Moment hierarchy for the spin-1/2 Heisenberg model on the square lattice

Spins 1/2 sit on the infinite square lattice. Its 2D cell has one site (A), and A(1,0) is A shifted by (1,0) cells. Each cell's two bonds are equivalent, with J = 1: A–A(1,0), A–A(0,1).
H = Σ J Sᵢ·Sⱼ counts each bond once, with ħ = 1. Bound the ground-state energy per site, e.

Bounds and proved ranges are rounded outwards (lower ends down, upper ends up), and a tiny safety margin can shift even round values. Gaps and percentages come from the printed numbers.

Let c be the mean of ⟨S·S⟩ over the bonds. Then e = 2c. Squares give a first bound. Their four-spin terms cancel by S×S = iS, and an unbonded pair is given its extreme S·S.
Let S be A's spin, and L the sum over A(1,0), A(−1,0), A(0,1), A(0,−1). For U = −3S − 0.5 L + iS×L and V = 1.5 + S·L,
  0 ≤ U†·U + V² = 9 + 10S·L + L².
On average S·L = 4c and L² ≤ 6, so 40c ≥ −15.
Multiplying by 0.05 gives e ≥ −0.7500.

Any state bounds e from above. These repeat a unit along the given cell vectors, perhaps with commuting or disjoint gates on top, so that interval arithmetic can evaluate them on the infinite lattice.
optimized unit | repeated by | e ≤
two unentangled spins | (1,1) (1,−1) | −0.5 + 10⁻⁶
two spins with 4 commuting gates exp(−iθSᶻSᶻ), one a bond, in local axes | (1,1) (1,−1) | −0.6394
one 16-site cluster | (4,0) (0,4) | −0.6243
one 16-site cluster joined by three 4-site gates | (4,0) (0,4) | −0.6619

The matrix ⟨P†Q⟩ over any list of operators is positive semidefinite in every state. A ground state averaged over symmetries keeps its energy, so entries can be equated under translations and 8 point operations, and many vanish or coincide by spin symmetries and time reversal. Optimizing over the remaining entries, or moments, is a semidefinite program, whose dual certificate is verified in interval arithmetic. The list is centred on A, with 1 included, and reach is the sum of an operator's sites' distances from the centre, in bonds. For example, with A, A(1,0), A(−1,0) as sites 0 to 2, the matrix's real part, summed over components, includes
P \ Q | S₀ | S₁ | S₂ | iS₀×S₁ | iS₀×S₂
S₀ | 3/4 | c | c | −c | −c
S₁ | c | 3/4 | ⟨S₁·S₂⟩ | c | 0
S₂ | c | ⟨S₁·S₂⟩ | 3/4 | 0 | c
iS₀×S₁ | −c | c | 0 | 3/8 − (1/2)c | (1/2)⟨S₁·S₂⟩
iS₀×S₂ | −c | 0 | c | (1/2)⟨S₁·S₂⟩ | 3/8 − (1/2)c

rung | operators added (how many) | moments | e ≥ | relative gap to −0.6619 | seconds
1 | Sᵢ to reach 1 (5) | 3 | −1.5001 | 127% | <0.1
2 | Sᵢ to reach 7 (113) | 63 | −1.5001 | 127% | 0.1
3 | Sᵢ·Sⱼ on bonds to reach 13 (196) | 213 | −1.0001 | 51% | 0.9
4 | Sᵢ×Sⱼ on bonds to reach 7 (64) | 308 | −0.7051 | 6.5% | 1
5 | rank-2 SᵢSⱼ on bonds to reach 13 (196) | 512 | −0.7051 | 6.5% | 3
6 | products of spins two steps apart to reach 4 (138) | 1108 | −0.6974 | 5.4% | 6
7 | three-spin products to reach 3 (72) | 1383 | −0.6903 | 4.3% | 7
8 | Sᵢ to reach 8 (145); Sᵢ·Sⱼ on bonds to reach 15 (256); Sᵢ×Sⱼ on bonds to reach 13 (196); rank-2 SᵢSⱼ on bonds to reach 15 (256); products of spins two steps apart to reach 6 (282); three-spin products to reach 4 (88) | 2113 | −0.6869 | 3.8% | 37
Rank 2 is the symmetric traceless part of the tensor product, and pairs two steps apart get all three products. Three-spin products live on connected triples, as Sᵢ(Sⱼ·Sₖ) and Sᵢ·(Sⱼ×Sₖ). The levels of a four-arm star require 4c ≥ −1.5, but rungs 1, 2 and 3 have −3.000, −3.000 and −2.000. Rung 4 has −1.410.

Starting from rung 7's −0.6903, each group of operators is either dropped or extended by one shell, and the extensions' gains were used to choose rung 8:
operators | e ≥ if dropped | next reach (how many) | moments | e ≥ if extended
Sᵢ | −0.6964 | 8 (145) | 1482 | −0.6900
Sᵢ·Sⱼ on bonds | −0.6905 | 15 (256) | 1468 | −0.6903
Sᵢ×Sⱼ on bonds | −0.6978 | 9 (100) | 1383 | −0.6897
rank-2 SᵢSⱼ on bonds | −0.6903 | 15 (256) | 1637 | −0.6903
products of spins two steps apart | −0.6940 | 6 (282) | 1679 | −0.6888
three-spin products | −0.6974 | 4 (88) | 1450 | −0.6902
Dropping Sᵢ×Sⱼ on bonds costs most, 0.0075 or 26% of that rung's gap. Of the extensions that were run, that of products of spins two steps apart gains most, 0.0015 or 5.3% of that rung's gap. Adding Sᵢ·Sⱼ on bonds gained 0.5 at first, but only 0.0002 of that is lost by dropping them now.

Rung 8 raises the −0.7500 worked out above to −0.6869, with a separate certificate that isn't printed. So −0.6869 ≤ e ≤ −0.6619, which is 0.1619 to 0.1869 below the unentangled state's −0.5. Quantum Monte Carlo on 900 sites at temperature 1/40 gives an uncertified −0.6696 ± 0.0001, 69% of the way from the lower bound to the upper. Minimizing and maximizing a mean under rung 7 and e ≤ −0.6619 bounds it too.
symmetry-averaged mean | rung 8, uncertified | proved range
S·S on A–A(1,1) (2 steps) | 0.205 | 0.148 to 0.238
S·S on A–A(2,0) (2 steps) | 0.180 | 0.099 to 0.231
S·S on A–A(2,1) (3 steps) | −0.173 | −0.248 to −0.062
S·S on A–A(3,0) (3 steps) | −0.160 | −0.271 to 0.012
S·S on A–A(2,2) (4 steps) | 0.160 | ≥ −0.014

At other values of the spin S, rung 7 and a state with commuting gates, its repeating unit and angles chosen afresh for each row, give these bounds, beside the rung's uncertified means, all divided by S²:
S | e/S² ≥ | e/S² ≤ | relative gap | c | S·S on A–A(1,1)
1 | −2.3562 | −2.2649 | 4.0% | −1.18 | 0.91
3/2 | −2.2304 | −2.1734 | 2.6% | −1.12 | 0.94
2 | −2.1700 | −2.1288 | 1.9% | −1.08 | 0.95
5/2 | −2.1347 | −2.1024 | 1.5% | −1.07 | 0.96
3 | −2.1115 | −2.0850 | 1.3% | −1.06 | 0.97